Three different atoms in a one-dimensional trap

Atoms A, B and C of masses 4, 3 and 6 move on a continuous line, each in a harmonic trap with ħ = ω = 1. Pairs repel by gδ(x − x′), with g(AB) = 0, g(AC) = 2 and g(BC) = 10. E is the lowest level of odd parity of the internal motion, without the centre of mass's ½.

Bounds are rounded outwards (lower ones down, upper ones up). Gaps come from the printed numbers.

In mass-scaled coordinates this is a plane oscillator, where a pair of reduced mass μ makes a δ line of strength γ = g√μ: 2√(12/5) = 3.0984 for AC and 10√2 = 14.142 for BC. Each ordering fills a wedge of angle φ, with cos²φ = (12/7) × (12/5)/4² = 9/35 (59.53°) for BAC, cos²φ = (12/7) × 2/3² = 8/21 (51.89°) for ABC and cos²φ = (12/5) × 2/6² = 2/15 (68.58°) for ACB. Free levels are 2, 2, 4, 4, 4, 4, 6, 6, …, and hard cores on all three pairs give 1 + 180°/68.58° in ACB, so 2 ≤ E ≤ 3.625.

In the free states with (1, 0) and (0, 1) quanta along and across AB, √π V = 3.0984 × [[9/35, 0.4371], [0.4371, 26/35]] + 14.142 × [[8/21, −0.4856], [−0.4856, 13/21]] ≈ [[6.184, −5.513], [−5.513, 11.056]], with eigenvalues 2.593 and 14.647, so first order estimates 2 + 2.593/√π = 3.463.

Weinstein weakens each line by letting it act on only n Hermite modes. With G their free resolvent, each negative eigenvalue of 1/γ + G(ε) is a level lifted above ε. Take ε = 2.46 and the mode x exp(−x²/2), which leaves 0.96 for the motion across. On one line G = Γ(−0.23)/2Γ(0.27) = −0.78024. Between lines whose directions differ by θ, √π G = Σⱼ C(2j, j) 4⁻ʲ cos²ʲ⁻¹θ (cos²θ − 2j sin²θ)/(2j + 2 − ε):
AC and BC, θ = 180° − 68.58°: −√(2/15) × [−1/0.46 − (4/5)/1.54 − (1/6)/3.54 − (19/675)/5.54 − (119/27000)/7.54 + …], so the whole series gives G = 0.56576.
On AC and BC, 1/γ + G = [[0.32275 − 0.78024, 0.56576], [0.56576, 0.07071 − 0.78024]], with eigenvalues −1.16 and −0.0039. Of two free levels under 2.46, none can stay, so E ≥ 2.46. At 2.51, [[−0.330, 0.526], [0.526, −0.582]] lifts one of two, too few.

Rayleigh–Ritz with polynomials in each wedge's polar coordinates gives upper bounds. Gaps are relative to the shift from 2, about 0.469.
n | trial functions | lower | upper | gap | time
1 | 6 | 2.46 | 2.57 | 23% | 70 ms
2 | 18 | 2.4673 | 2.4717 | 0.94% | 80 ms
4 | 60 | 2.46845 | 2.46886 | 0.087% | 80 ms
8 | 126 | 2.468708 | 2.468792 | 0.018% | 0.11 s
16 | 270 | 2.468768 | 2.468787 | 0.0041% | 0.19 s
32 | 432 | 2.4687819 | 2.4687860 | 0.00087% | 0.45 s
So 2.4687819 ≤ E ≤ 2.4687860. Eight modes give 2.000 without AC (whose trial ⟨V⟩ is 0.107) and 2.000 without BC (whose trial ⟨V⟩ is 0.015).

The same methods enclose the other low levels of this symmetry.
level | free | bounds (lower at n = 8) | all cores hard
second | 2 | [3.316284, 3.316346] | 1 + 180°/59.53° ≈ 4.024 in BAC
third | 4 | [4.107942, 4.107948] | 1 + 180°/51.89° ≈ 4.469 in ABC
fourth | 4 | [4.43825, 4.43848] | 3 + 180°/68.58° ≈ 5.625 in ACB
fifth | 4 | [5.26042, 5.26068] | 3 + 180°/59.53° ≈ 6.024 in BAC
sixth | 4 | [5.489248, 5.489254] | 1 + 360°/68.58° ≈ 6.249 in ACB

Scaling all couplings:
g(AC), g(BC) | lower at n = 16 | upper
0.2, 1 | 2.1247247 | 2.1247249
1, 5 | 2.3676749 | 2.3676817
4, 20 | 2.535813 | 2.535849
20, 100 | 2.598495 | 2.598574